Do 4sσ and 5gσ cross in NBe¹⁰⁺?

An electron in ℝ³ has H = −½Δ − 7/r_A − 4/r_B in atomic units, with A and B fixed R apart. In ξ = (r_A+r_B)/R and η = (r_B−r_A)/R, the level 4sσ has axial angular momentum m = 0, 3 nodes in ξ and no node in η, and 5gσ has m = 0, no node in ξ and 4 nodes in η (the names are those of the united atom). Are their energies E(R) ever equal?

Bounds are rounded outwards (lower ones down, upper ones up). The column "apart by at least" and the percentage come from the printed bounds.

4sσ starts from charge 11's 4s as −121/32 + (847/24)R². At large R, 4sσ becomes A's n = 4 parabolic state with n₁ = 3, n₂ = 0, at −49/32. There it is about −49/32 − 4/R + 72/(7R²).
5gσ starts from charge 11's 5g as −121/50 − 0.07822R². 1sσ, 2pσ, 3dσ, 4fσ and 5gσ never cross, so at large R they end at −49/2 (n = 1 on A), −8 (n = 1 on B), −49/8 (n = 2 on A), −49/18 (n = 3 on A) and −2 (n = 2 on B), 5gσ with parabolic numbers n₁ = 0, n₂ = 1. There it is about −2 − 7/R − 21/(4R²).
These series put 4sσ lower at small R and 5gσ lower at large R.

With E = −2p²/R², 2r_Ar_B(H−E) is the sum of X = −∂(ξ²−1)∂ + p²(ξ²−1) − 11Rξ on ξ > 1 and Y = −∂(1−η²)∂ + p²(1−η²) − 3Rη on |η| < 1. 4sσ pairs X's fourth eigenvalue α with Y's lowest β, and 5gσ the lowest with the fifth. As α + β grows with p and vanishes at the level, a level is above a trial energy exactly when its α + β > 0 there. On Laguerre and Legendre series, X and Y are diagonal plus a sum of squares. Dropping the squares beyond a cut gives exact floors under α and β, and zeroing the coefficients beyond it gives ceilings.
At R = 1 and p = 1.15, 4sσ has α ≤ −0.5 and β ≤ −0.4, so α + β ≤ −0.9; 5gσ has α ≥ −19.7 and β ≥ 20.7, so α + β ≥ 1. So 4sσ < −2(1.15/1)² < 5gσ.
At R = 1.8 and p = 2.1, 4sσ has α ≥ 3 and β ≥ −1, so α + β ≥ 2; 5gσ has α ≤ −22.7 and β ≤ 22.4, so α + β ≤ −0.3. So 5gσ < −2(2.1/1.8)² < 4sσ.
Hence they cross between 1 and 1.8. At 1.8, cuts at N Laguerre and L Legendre terms give:
N | L | 5gσ | 4sσ | apart by at least | time
5 | 6 | [−3.05, −2.76] | [−2.51, −2.50] | 0.25 | 10 ms
5 | 8 | [−2.788, −2.786] | [−2.503, −2.502] | 0.283 | 10 ms

Bisecting [1, 1.8], with cuts that enclose each level to 1/30 of their difference before rounding:
R | 4sσ | 5gσ | lower | N, L (each the larger of the two levels')
1.5 | [−2.591, −2.589] | [−2.644, −2.642] | 5gσ | 5, 8
1.2 | [−2.70, −2.69] | [−2.56, −2.54] | 4sσ | 6, 7
1.4 | [−2.624, −2.623] | [−2.608, −2.606] | 4sσ | 5, 8
1.45 | [−2.607, −2.606] | [−2.625, −2.624] | 5gσ | 5, 8
1.42 | [−2.6167, −2.6166] | [−2.6137, −2.6136] | 4sσ | 6, 9
1.44 | [−2.610, −2.609] | [−2.621, −2.620] | 5gσ | 5, 8
1.43 | [−2.6133, −2.6132] | [−2.6172, −2.6170] | 5gσ | 6, 9
1.425 | [−2.61493, −2.61490] | [−2.61538, −2.61537] | 5gσ | 6, 9
1.422 | [−2.6160, −2.6159] | [−2.6144, −2.6143] | 4sσ | 6, 9
A crossing lies in [1.422, 1.425], a range of 0.21%. The product RE falls as R grows, by the virial theorem, so the energy there is between 1.425×(−2.615)/1.422 ≥ −2.621 and 1.422×(−2.6159)/1.425 ≤ −2.610, using long cuts for 4sσ's floor at 1.425 and its ceiling at 1.422.

There, uncertified, 4sσ has kinetic energy 2.13, ⟨ξ⟩ = 2.64 and ⟨η⟩ = 0.73 in its eigenfunctions of X and Y, and 5gσ has 3.10, 2.59 and −0.05, so the slopes differ by 0.97/1.42 ≈ 0.68. Both have m = 0, yet the non-crossing rule fails, because α is a further conserved quantity: about 0.724 for 4sσ and −21.4 for 5gσ.

Since RE falls, on a stretch [x, y] the difference 4sσ − 5gσ is at least (y × 4sσ's floor at y − x × 5gσ's ceiling at x)/y:
on [2.9, 4], (2.9×3.5 − 4×2.2)/4 ≥ 0.337;
on [2.31, 2.9], (2.31×3.1 − 2.9×2.3)/2.9 ≥ 0.169;
on [2.03, 2.31], (2.03×2.93 − 2.31×2.39)/2.31 ≥ 0.184;
on [1.85, 2.03], (1.85×2.81 − 2.03×2.45)/2.03 ≥ 0.110;
on [1.8, 1.85], (1.8×2.78 − 1.85×2.49)/1.85 ≥ 0.214.
That excludes a crossing from 1.8 to 4.